Ground-state energy of soft matter in 8 dimensions with the flat-topped repulsion exp(−(r/1.24)³)

Identical classical particles lie in 8 dimensions at mean density 1, with the pair energy v(r) = exp(−(r/1.24)³). They may coincide. Bound e₀, the infimum of the energy per particle e over all periodic configurations, with any cell and any number of particles in it.

Bounds are rounded outwards (lower ones down, upper ones up). Unless stated otherwise, gaps come from the printed bounds.

Poisson summation gives, for any smooth and rapidly falling radial h,
e = [ĥ(0) − h(0)]/2 + ½ Σ n (v − h)(r) + ½ Σ m ĥ(k),
where n is the mean number of partners at distance r, m ≥ 0 is the Bragg intensity at |k| > 0 (1 for each reciprocal vector of a lattice), and transforms use exp(−2πik·x). The first term is Cohn and Kumar's bound if h ≤ v and ĥ ≥ 0. Numerically v̂(0) = 91.02, and v̂ dips to −0.12 at k = 0.91, so h = v isn't allowed. The E₈ crystal has its first Bragg shell at 1.414, and putting that at the dip would take (1.414/0.91)⁸ = 34 particles per site.

The best trial crystal from a wider scan, and four of its rivals, with each pair on a site costing v(0) = 1. Both v and e use the unrounded r, and e covers all shells, with the tail bounded.
crystal | per site | first three r (n) on other sites | v(r) | e, at most
E₈ | 34 | 2.198 (8160), 3.108 (73440), 3.806 (228480) | 0.00382, 1.45×10⁻⁷, <10⁻¹² | 32.106141
E₈ | 33 | 2.189 (7920), 3.096 (71280), 3.792 (221760) | 0.00407, 1.73×10⁻⁷, <10⁻¹² | 32.1162
E₈ | 35 | 2.206 (8400), 3.119 (75600), 3.82 (235200) | 0.00360, 1.22×10⁻⁷, <10⁻¹² | 32.1164
E₈ | 36 | 2.213 (8640), 3.13 (77760), 3.834 (241920) | 0.00339, 1.03×10⁻⁷, <10⁻¹² | 32.1458
E₈ | 32 | 2.181 (7680), 3.084 (69120), 3.778 (215040) | 0.00433, 2.07×10⁻⁷, <10⁻¹² | 32.1474

A certificate of degree 3. With x = 0.4πr² and y = πk²/0.4, the transform takes x, x², x³ times e⁻ˣ to 4 − y, 20 − 10y + y², 120 − 90y + 18y² − y³ times 0.4^(−4) e⁻ʸ. So
h = (0.997 + 0.177x + 0.0646x² − 0.0127x³) e⁻ˣ has
ĥ = 0.4^(−4) (1.473 + 0.32y − 0.164y² + 0.0127y³) e⁻ʸ.
Interval arithmetic proves h ≤ v and ĥ ≥ 0. It's nearly tight at r = 0 (v = 1.000, h = 0.9970), r = 2.26 (v = 0.002348, h = 0.002343) and k = 0.97 (ĥ = 0.00017). With ĥ(0) = 57.539 it gives e₀ ≥ 28.2.

Higher degrees, verified in the same way, with the best of five widths. Gaps are relative to the correlation energy, 13.40, by which the upper bound undercuts the 45.51 of uncorrelated particles. The shells (uncertified) are the first with a weight over 0.001 in the relaxed optimum, the cheapest n, m ≥ 0 that obey Poisson's formula to that degree. No configuration need have them.
degree | x/πr² | r (n) | k (m) | lower bound | gap | seconds (for that width)
3 | 0.4 | 0 (28.8), 2.255 (1.15×10⁴) | 0.966 (393) | 28.39 | 28% | 0.09
7 | 0.4 | 0 (32.2), 2.209 (8743), 3.221 (120385) | 0.92 (263), 1.343 (3664) | 31.446 | 4.9% | 0.06
15 | 0.4 | 0 (32.9), 2.198 (8190), 3.117 (7.67×10⁴) | 0.911 (241), 1.291 (2262) | 32.0608 | 0.34% | 0.1
27 | 0.4 | 0 (33), 2.197 (8160), 3.108 (7.35×10⁴) | 0.91 (240), 1.287 (2164) | 32.10389 | 0.017% | 0.3
41 | 0.6 | 0 (33), 2.198 (8157), 3.108 (7.34×10⁴) | 0.91 (240), 1.287 (2160) | 32.105981 | 0.0012% | 0.8
So 32.105981 ≤ e₀ ≤ 32.106141.

The gap, from unrounded values, shell by shell in the best trial state:
shell | n or m | share of gap
r = 0 | 33 | 9.0%
r = 2.198 | 8160 | 0.5%
r = 3.108 | 73440 | 0.4%
k = 0.91 | 240 | 0.4%
k = 1.287 | 2160 | 0.4%
k = 1.576 | 6720 | 0.4%
Farther shells supply 88.9%.

The last h also proves e₀ ≥ 32.6059807ρ − 0.4999997 at every density ρ. If no two particles are closer than r₀, h ≤ v is only needed beyond it, and degree 41 gives e ≥ 32.1421 for r₀ = 0.05. So no configuration that keeps all particles 0.05 apart can reach e₀.